Effective mass along ∇y from the ground state's density, in an oblique lattice with plane group p2

In the infinite continuum, H = −∇² + (∇²√ρ)/√ρ has ground state √ρ, where

ρ = 1 − 0.5 C₁ − 0.35 C₂
C₁ = cos y
C₂ = cos(x − y)

The coordinates are the phases of the reciprocal basis vectors, in which ∇² = ∂x² + 0.5∂x∂y + 2∂y². For small k along ∇y the lowest band is φ|k|². Bound φ = m/m*, which is also a mean-field condensate's superfluid fraction at this density.

Bounds are rounded outwards (lower ones down, upper ones up). Percentages come from the printed numbers.

For periodic u, the state √ρ exp(iκ(y + u)) has energy κ²J, where J = ⟨ρ|∇(y + u)|²⟩ is a mean over the cell. The best u is exact to order κ², so φ = min J/2. Term by term, 0.15 ≤ ρ ≤ 1.85, so φ ≥ 0.15. By Cauchy–Schwarz, any conserved current also gives a lower bound. A uniform one gives φ ≥ 1/⟨1/ρ⟩ ≥ 0.73. At fixed y, ρ averages to 1 − 0.5 cos y, so the best u(y) gives the harmonic mean of that, φ ≤ 0.87.

Any u has a residual r = ∇·ρ∇(y + u), and correcting it would lower J by exactly ⟨r (−∇·ρ∇)⁻¹ r⟩. Replacing ρ there by its extremes puts the minimum between J − R/0.15 and J − R/1.85, where R = ⟨r (−∇²)⁻¹ r⟩. These six waves are needed, with −∇²f = tf:

wave | t | mean square
f₁ = sin y | 2 | 1/2
f₂ = sin(x − y) | 2.5 | 1/2
f₃ = sin x | 1 | 1/2
f₄ = sin(x − 2y) | 8 | 1/2
f₅ = sin 2y | 8 | 1/2
f₆ = sin(2x − 2y) | 10 | 1/2

∇y·∇C₁ = −2 f₁ and ∇y·∇C₂ = 1.75 f₂. So u = 0 has r = f₁ − 0.6125 f₂ and R = 1²×(1/2)/2 + 0.6125²×(1/2)/2.5 ≈ 0.3250, giving −0.09 ≤ φ ≤ 0.92, which gains nothing from below. Next vary u in f₁ and f₂.

−∇·(C₁∇f₁) = 2 f₅
−∇·(C₂∇f₁) = (1/8) f₃ − (15/8) f₄
−∇·(C₁∇f₂) = (3/8) f₃ + (17/8) f₄
−∇·(C₂∇f₂) = (5/2) f₆

With coefficients c₁ and c₂, J = 2 − c₁ + 0.6125 c₂ + c₁² + 1.25 c₂². Near its minimum, u = 0.5 f₁ − 0.25 f₂ has J ≈ 1.675 and
r = 0.0125 f₂ − 0.025 f₃ − 0.59375 f₄ + 0.5 f₅ − 0.21875 f₆.
Then R ≈ 0.0404 (its largest parts being 55% from f₄, 39% from f₅ and 5.9% from f₆), so 0.70 ≤ φ ≤ 0.83. The best u has the symmetry of ∇y·∇ρ, and all such waves up to a cutoff give:

symmetrized waves in u | J/2 ≤ | φ ≥ | φ ≤ | width/(1 − φ) | time
3 with t ≤ 2.5 | 0.84 | 0.70 | 0.83 | 68% | 1 ms
7 with t ≤ 7 | 0.84 | 0.70 | 0.83 | 68% | 0.8 ms
16 with t ≤ 14 | 0.815 | 0.787 | 0.813 | 14% | 0.6 ms
37 with t ≤ 32 | 0.8085 | 0.8063 | 0.8083 | 1.0% | 1 ms
83 with t ≤ 72 | 0.80792 | 0.80774 | 0.80791 | 0.088% | 1 ms
183 with t ≤ 162 | 0.8078715 | 0.8078666 | 0.8078711 | 0.0023% | 4 ms

So 1.2378212 ≤ m*/m ≤ 1.2378282. Second order in ρ − 1 gives 1 − 0.3250/2, which is provably too high, by about 15% of 1 − φ. Along ∇x, φ lies in [0.980, 0.981], so that direction is lighter.

Changing the modulation gives:

ρ | second order | certified φ
1 − 0.25 C₁ − 0.175 C₂ | 0.959 | [0.958, 0.959]
1 − 0.35 C₂ | 0.962 | [0.961, 0.962]
1 − 0.5 C₁ | 0.875 | [0.866, 0.867]